Nine impenetrable particles of unequal masses

Point particles of masses 6, 2, 2, 1, 1, 1, 2, 2 and 6 keep that order in a hard box of length 1. H = −Σ(1/mᵢ)∂ᵢ², and ψ vanishes at every contact, so this is a billiard in a 9-simplex. Bound its ground energy E, in units of π².

Bounds are rounded outwards (lower ones down, upper ones up). Percentages come from the printed bounds.

Equal masses m are free fermions with E = 285/m, and adding mass lowers E, so 95/2 ≤ E ≤ 285.

Let s₀, …, s₉ be the gaps. Their product φ is positive, and its local energy Hφ/φ, whose minimum is a lower bound (Barta), is 1/(3s₀s₁) + 1/(s₁s₂) + 1/(s₂s₃) + 2/(s₃s₄) + 2/(s₄s₅) + 2/(s₅s₆) + 1/(s₆s₇) + 1/(s₇s₈) + 1/(3s₈s₉). Apply AM–GM with the weights (5, 6, 5, 8, 7, 8, 5, 6, 5)/55. The resulting monomial is least at s = (5, 11, 11, 13, 15, 15, 13, 11, 11, 5)/110, so π²E ≥ 8×55³/(5¹⁰·7⁷·8¹⁶·10¹⁰·11⁴⁴·12¹²·13²⁶·15³⁰·30¹⁰)^(1/55), or E ≥ 88.19.

Dropping the kinetic energy of every (k + 1)-th particle turns it into a wall that may stand anywhere. A block between walls costs e/length², and by Hölder the blocks together cost at least (Σ∛e)³. Unequal blocks are triangles and tetrahedra, certified by finite elements. Their e and all cube roots are rounded down.

k | frozen particles | blocks' masses and e | cost
1 | 1, 3, 5, 7, 9 | (2) 1/2; (1) 1; (1) 1; (2) 1/2 | (0.793 + 1 + 1 + 0.793)³ ≥ 46.11
1 | 2, 4, 6, 8 | (6) 1/6; (2) 1/2; (1) 1; (2) 1/2; (6) 1/6 | (0.550 + 0.793 + 1 + 0.793 + 0.550)³ ≥ 50.08
2 | 1, 4, 7 | (2, 2) 5/2; (1, 1) 5; (2, 6) 1.555 | (1.357 + 1.709 + 1.158)³ ≥ 75.36
2 | 2, 5, 8 | (6) 1/6; (2, 1) 3.643; (1, 2) 3.643; (6) 1/6 | (0.550 + 1.538 + 1.538 + 0.550)³ ≥ 72.82
2 | 3, 6, 9 | (6, 2) 1.555; (1, 1) 5; (2, 2) 5/2 | (1.158 + 1.709 + 1.357)³ ≥ 75.36
3 | 1, 5, 9 | (2, 2, 1) 9.163; (1, 2, 2) 9.163 | (2.092 + 2.092)³ ≥ 73.24
3 | 2, 6 | (6) 1/6; (2, 1, 1) 11.25; (2, 2, 6) 5.063 | (0.550 + 2.240 + 1.717)³ ≥ 91.55
3 | 3, 7 | (6, 2) 1.555; (1, 1, 1) 14; (2, 6) 1.555 | (1.158 + 2.410 + 1.158)³ ≥ 105.5
3 | 4, 8 | (6, 2, 2) 5.063; (1, 1, 2) 11.25; (6) 1/6 | (1.717 + 2.240 + 0.550)³ ≥ 91.55

Each particle moves in k of its k + 1 rows, so E ≥ 46.11 + 50.08 ≥ 96.19, E ≥ (75.36 + 72.82 + 75.36)/2 ≥ 111.7 and E ≥ (73.24 + 91.55 + 105.5 + 91.55)/3 ≥ 120.6. From above, try Πsᵃ, with a power a for each gap.

gap | adjacent Σ1/m | a | Σ(1/m)/(2a − 1) | mean s
s₀ | 1/6 | 1 | 1/6 | 3/40 = 0.075
s₁ | 1/6 + 1/2 = 2/3 | 5/4 | 4/9 | 3.5/40 = 0.088
s₂ | 1/2 + 1/2 = 1 | 3/2 | 1/2 | 4/40 = 0.100
s₃ | 1/2 + 1 = 3/2 | 7/4 | 3/5 | 4.5/40 = 0.113
s₄ | 1 + 1 = 2 | 2 | 2/3 | 5/40 = 0.125
s₅ | 1 + 1 = 2 | 2 | 2/3 | 5/40 = 0.125
s₆ | 1 + 1/2 = 3/2 | 7/4 | 3/5 | 4.5/40 = 0.113
s₇ | 1/2 + 1/2 = 1 | 3/2 | 1/2 | 4/40 = 0.100
s₈ | 1/2 + 1/6 = 2/3 | 5/4 | 4/9 | 3.5/40 = 0.088
s₉ | 1/6 | 1 | 1/6 | 3/40 = 0.075

With Σ(2a + 1) = 40 and the fourth column's sum, Dirichlet's integral gives π²E ≤ 39×38×(214/45)/4. A polynomial factor improves on it:

degree | terms | E ≤ | excess over 120.6 | time
0 | 1 | 178.6 | 48% | 9 ms
1 | 10 | 173.3 | 44% | 9 ms
2 | 55 | 163.1 | 35% | 20 ms
3 | 220 | 158.2 | 31% | 0.1 s

So 120.6 ≤ E ≤ 158.2, where the lower bound is that of k = 3. The last trial state has the mean gaps (0.060, 0.089, 0.102, 0.118, 0.131, 0.131, 0.118, 0.102, 0.089, 0.060).